Weighted Anderson clusters for the spin-(1, 3/2) Heisenberg sawtooth chain

Each cell n ∈ ℤ has spins aₙ and bₙ of lengths 1 and 3/2 (ħ = 1), and

H = Σₙ [aₙ·bₙ + bₙ·aₙ₊₁ − 2 aₙ·aₙ₊₁].

Bound the ground-state energy per cell, e, by sharing each coupling among its copies in a finite cluster, equally and then optimally.

Gaps and percentage ranges come from the printed, rounded bounds, and the ranges are rounded outwards (lower ends down, upper ends up).

If the translates of K add up to H, then e is at least K's lowest level. All bounds are verified and rounded outwards. On the consecutive sites a₁, b₁, a₂, equal shares give

K = a₁·b₁ + b₁·a₂ − 2 a₁·a₂.

For total spin ½, with a₁ + b₁ of length ½ or 3/2, the matrix is [[−11/2, √5], [√5, −3/2]]. The sectors of K begin at −6.5 for total spin ½ (2 multiplets), −5 for 3/2 (3), −2.5 for 5/2 (2) and 1 for 7/2 (1). So e ≥ −6.5.

On the consecutive sites a₁, b₁, a₂, b₂ (written a₁…b₂), equal shares give

K = (1/2) (a₁·b₁ + a₂·b₂) + b₁·a₂ − 2 a₁·a₂.

The lowest sectors of K begin at −5 for total spin 0 (3 multiplets), −6.1231 for 1 (7), −5.419 for 2 (8) and −4.097 for 3 (6). So e ≥ −6.124.

The lowest multiplet has ⟨a₁·b₁⟩ = −2.21 and ⟨a₂·b₂⟩ = −1.71. To first order, moving part of a positive coupling to a copy with a higher mean raises the level. Optimizing and rounding gives

K = a₂·b₂ + b₁·a₂ − 2 a₁·a₂.

The lowest sectors of K begin at −5 for total spin 0, −6 for 1, −5.372 for 2 and −4.279 for 3. So e ≥ −6.

Matrix-product states of bond dimension χ give e ≤ −5.503 (χ = 2), −5.603 (χ = 4), −5.632 (χ = 8) and −5.634 (χ = 16 to 48). For 7 of the 11 clusters tried, picked by their results, the table has the lower bound with equal shares, that level's total spin, and the bound with optimized shares. A gap is the distance to −5.634 as a fraction of |e| ≈ 5.634.

cluster | spins | states | equal shares | total spin | gap | optimized | gap | time
a₁b₁a₂ | 3 | 36 | −6.5 | ½ | 15% | −6.5 | 15% | 0.01 s
a₁…b₂ | 4 | 144 | −6.124 | 1 | 8.7% | −6 | 6.5% | 0.02 s
b₁…b₃ | 5 | 576 | −5.792 | 5/2 | 2.8% | −5.782 | 2.6% | 0.04 s
a₁…b₃ | 6 | 1728 | −5.890 | 3/2 | 4.5% | −5.781 | 2.6% | 0.09 s
a₁…a₄ | 7 | 5184 | −5.973 | ½ | 6.0% | −5.780 | 2.6% | 0.3 s
b₁…b₄ | 7 | 6912 | −5.726 | 3 | 1.6% | −5.719 | 1.5% | 0.3 s
a₁…b₄ | 8 | 20736 | −5.806 | 2 | 3.1% | −5.718 | 1.5% | 1 s

So −5.718 ≤ e ≤ −5.634. The lower bound comes from the row a₁…b₄, by a separate certificate that is not printed. The cluster a₁…a₄, which cuts b₀·a₁, a₀·a₁ on the left and a₄·b₄, a₄·a₅ on the right, leaves an optimized gap of 0.146, which is 1.7 times the 0.085 of b₁…b₄, which cuts a₁·b₁, a₁·a₂ on the left and b₄·a₅, a₄·a₅ on the right. On a₁…b₃ optimizing gains 0.109. With the rest kept equal, reweighting aₙ·bₙ and bₙ·aₙ₊₁ alone recovers 71% of the unrounded gain; aₙ·aₙ₊₁ alone, 12% (separate gains need not add up).

On a₁…b₄, the rounded shares below, listed from left to right, prove e ≥ −5.722. This cluster's −5.718 in the table above uses the shares before rounding. At the optimum, some state of the lowest level gives all copies of a term one mean. The means are uncertified.

term | copies' means at equal shares | new shares | common mean at the optimum | trial state
aₙ·bₙ | −2.21, −1.85, −1.84, −1.79 | 0.02, 0.25, 0.41, 0.32 | −1.902 | −1.887
bₙ·aₙ₊₁ | −1.97, −1.95, −2.04 | 0.33, 0.42, 0.25 | −1.908 | −1.887
aₙ·aₙ₊₁ | 0.98, 0.93, 0.94 | 0.04, −1.04, −1 | 0.954 | 0.930

The classical energy is −5, so fluctuations deepen it by 12.6 to 14.4%. Linear spin-wave theory gives −5.5917, above [−5.718, −5.634].

With coupling J on aₙ·aₙ₊₁, the cluster a₁…b₂ has these rounded best shares. The upper bounds use χ ≤ 16.

J | equal-share bound | shares of aₙ·bₙ | e ≥ | e ≤
−0.5 | −4.626 | 0, 1 | −4.5 | −4.280
−1 | −5.125 | 0, 1 | −5 | −4.719
−3 | −7.123 | 0, 1 | −7 | −6.575
−4 | −8.123 | 0, 1 | −8 | −7.530